Counting the levels of a Song–Lin-type potential for strangeonium

In the continuum in three dimensions, H = −2∇² + V(r), in GeV and GeV⁻¹, for two quarks of mass 0.5, with V(r) = −0.9/√r + 0.5√r. For E = 2.5, 2.2 and 1.8, limit the number N(ℓ) of levels below E with angular momentum ℓ, and the total Σ(2ℓ + 1)N(ℓ).

Limits and their constants are rounded outwards to the digits shown (lower ones down, upper ones up), before being turned into whole counts. The tables' limits and the percentages come from the printed numbers.

In t = ln r, N(ℓ) counts the levels of −d²/dt² − q below −λ², where λ = ℓ + ½ and q = r²(E − V)/2. At E = 2.5, q = 0.05(9r^(3/2) + 25r² − 5r^(5/2)), which peaks at r ≈ 18 and vanishes at 28.5. As q ≤ 95.72 ≤ 10.5², only ℓ ≤ 9 can count (Hardy). Each nodal interval needs its own share of ∫q₊^p dt, where q₊ = max(q, 0) (Bargmann for p = 1, otherwise Glaser–Martin–Grosse–Thirring):
∫q₊ dt ≈ 119.68, times 1/2, gives N ≤ 59.84/λ
∫q₊² dt ≈ 7744.6, times 3/16, gives N ≤ 1453/λ³
∫q₊⁴ dt ≈ 4.9038×10⁷, times 945/8192, gives N ≤ 5657000/λ⁷
∫√q₊ dt ≈ 18.833, times 2/π, gives N ≤ 11.99, as V is monotonic (Calogero–Cohn)
Solvable wells in t, with y ∝ r^b, give both limits. Morse's c + A(2y − y²) has ⌈(√A − √(λ² − c))/|b| − ½⌉ levels. Pöschl and Teller's c + Ay/(1 + y)² has ⌈(√(A + b²/4) − 2√(λ² − c))/b − ½⌉ levels. A negative count means none. Interval arithmetic proves:
(a) Aimed at ℓ = 0, y = (r/18)^(3/2) allows q ≥ −4.2 + 97(2y − y²), so N ≥ ⌈6.065 − 2√(λ² + 4.2)/3⌉.
(b) Aimed at ℓ = 6, y = (r/16)⁴ allows q ≤ 26.56 + 336y/(1 + y)², so N ≤ ⌈4.110 − √(λ² − 26.56)/2⌉ for λ² > 26.56.
(c) Aimed at ℓ = 0, y = (r/18)^(5/4) allows q ≤ 97(2y − y²), so N ≤ ⌈7.380 − 4λ/5⌉.
The table has the three integral limits that depend on λ, which are to be rounded down, and the lettered ones, which are to be rounded up. Then come the range that all the limits prove, Calogero and Cohn's included, and the true N from a validated node count.
ℓ | p=1 | p=2 | p=4 | (a) | (b) | (c) | proved | N
0 | 119.7 | 11700 | 725000000 | 4.65 | none | 6.98 | 5–7 | 6
1 | 39.9 | 431 | 332000 | 4.37 | none | 6.18 | 5–7 | 5
2 | 23.94 | 92.992 | 9270 | 3.90 | none | 5.38 | 4–6 | 5
3 | 17.1 | 33.9 | 880 | 3.36 | none | 4.58 | 4–5 | 4
4 | 13.3 | 15.95 | 152 | 2.76 | none | 3.78 | 3–4 | 3
5 | 10.9 | 8.74 | 37.2 | 2.15 | 3.15 | 2.98 | 3 | 3
6 | 9.21 | 5.30 | 11.6 | 1.52 | 2.13 | 2.18 | 2–3 | 2
7 | 7.98 | 3.45 | 4.24 | 0.88 | 1.39 | 1.38 | 1–2 | 1
8 | 7.04 | 2.37 | 1.77 | 0.23 | 0.74 | 0.58 | 1 | 1
9 | 6.30 | 1.70 | 0.82 | −0.42 | 0.12 | −0.22 | 0 | 0
The total, 192, is bracketed by 5 + 15 + 20 + 28 + 27 + 33 + 26 + 15 + 17 = 186 and 7 + 21 + 30 + 35 + 36 + 33 + 39 + 30 + 17 = 248. For ℓ ≤ 9, Bargmann alone allows 1152, and all the integrals 490. Numerically, as λ rises from ½, N drops at λ ≈ 0.86, 2.57, 4.22, 5.84, 7.44 and 9.01. These have Σλ ≈ 29.94 and Σλ³ ≈ 1435, which are 50% and 99% of their Lieb–Thirring limits, 59.84 and 1453.

At E = 2.2, q = 0.05(9r^(3/2) + 22r² − 5r^(5/2)), which peaks at r ≈ 14 and vanishes at 22.8. As q ≤ 55.98 ≤ 7.5², only ℓ ≤ 6 can count. The integrals are about 70.352, 2660.5, 5758500 and 14.497, so N ≤ 35.18/λ, 498.9/λ³, 664300/λ⁷ and 9.23.
(a) Aimed at ℓ = 0, y = (r/14)^(3/2) allows q ≥ −1.1 + 50(2y − y²), so N ≥ ⌈4.214 − 2√(λ² + 1.1)/3⌉.
(b) Aimed at ℓ = 4, y = (r/15)^(5/4) allows q ≤ 0.25 + 56(2y − y²), so N ≤ ⌈5.487 − 4√(λ² − 0.25)/5⌉ for λ² > 0.25.
(c) Aimed at ℓ = 0, y = (r/14)^(5/4) allows q ≤ 57(2y − y²), so N ≤ ⌈5.540 − 4λ/5⌉.
ℓ | p=1 | p=2 | p=4 | (a) | (b) | (c) | proved | N
0 | 70.4 | 4000 | 85100000 | 3.43 | none | 5.14 | 4–6 | 4
1 | 23.5 | 148 | 38900 | 2.99 | 4.36 | 4.34 | 3–5 | 4
2 | 14.1 | 31.93 | 1090 | 2.40 | 3.53 | 3.54 | 3–4 | 3
3 | 10.1 | 11.7 | 104 | 1.77 | 2.72 | 2.74 | 2–3 | 3
4 | 7.82 | 5.48 | 17.8 | 1.13 | 1.91 | 1.94 | 2 | 2
5 | 6.40 | 2.999 | 4.37 | 0.48 | 1.11 | 1.14 | 1–2 | 1
6 | 5.42 | 1.82 | 1.36 | −0.18 | 0.31 | 0.34 | 0–1 | 1
The total, 94, is bracketed by 4 + 9 + 15 + 14 + 18 + 11 = 71 and 6 + 15 + 20 + 21 + 18 + 22 + 13 = 115.

At E = 1.8, q = 0.05(9r^(3/2) + 18r² − 5r^(5/2)), which peaks at r ≈ 10 and vanishes at 16.4. As q ≤ 25.24 ≤ 5.5², only ℓ ≤ 4 can count. The integrals are about 32.036, 545.72, 240038 and 9.8516, so N ≤ 16.02/λ, 102.4/λ³, 27690/λ⁷ and 6.28.
(a) Aimed at ℓ = 0, y = (r/10)^(3/2) allows q ≥ −0.48 + 23(2y − y²), so N ≥ ⌈2.697 − 2√(λ² + 0.48)/3⌉.
(b) Aimed at ℓ = 0, y = (r/10)^(5/4) allows q ≤ 26(2y − y²), so N ≤ ⌈3.580 − 4λ/5⌉.
ℓ | p=1 | p=2 | p=4 | (a) | (b) | proved | N
0 | 32.1 | 820 | 3550000 | 2.12 | 3.18 | 3–4 | 3
1 | 10.7 | 30.4 | 1630 | 1.59 | 2.38 | 2–3 | 2
2 | 6.41 | 6.56 | 45.4 | 0.96 | 1.58 | 1–2 | 2
3 | 4.58 | 2.39 | 4.31 | 0.31 | 0.78 | 1 | 1
4 | 3.56 | 1.13 | 0.75 | −0.34 | −0.02 | 0 | 0
The total, 26, is bracketed by 3 + 6 + 5 + 7 = 21 and 4 + 9 + 10 + 7 = 30.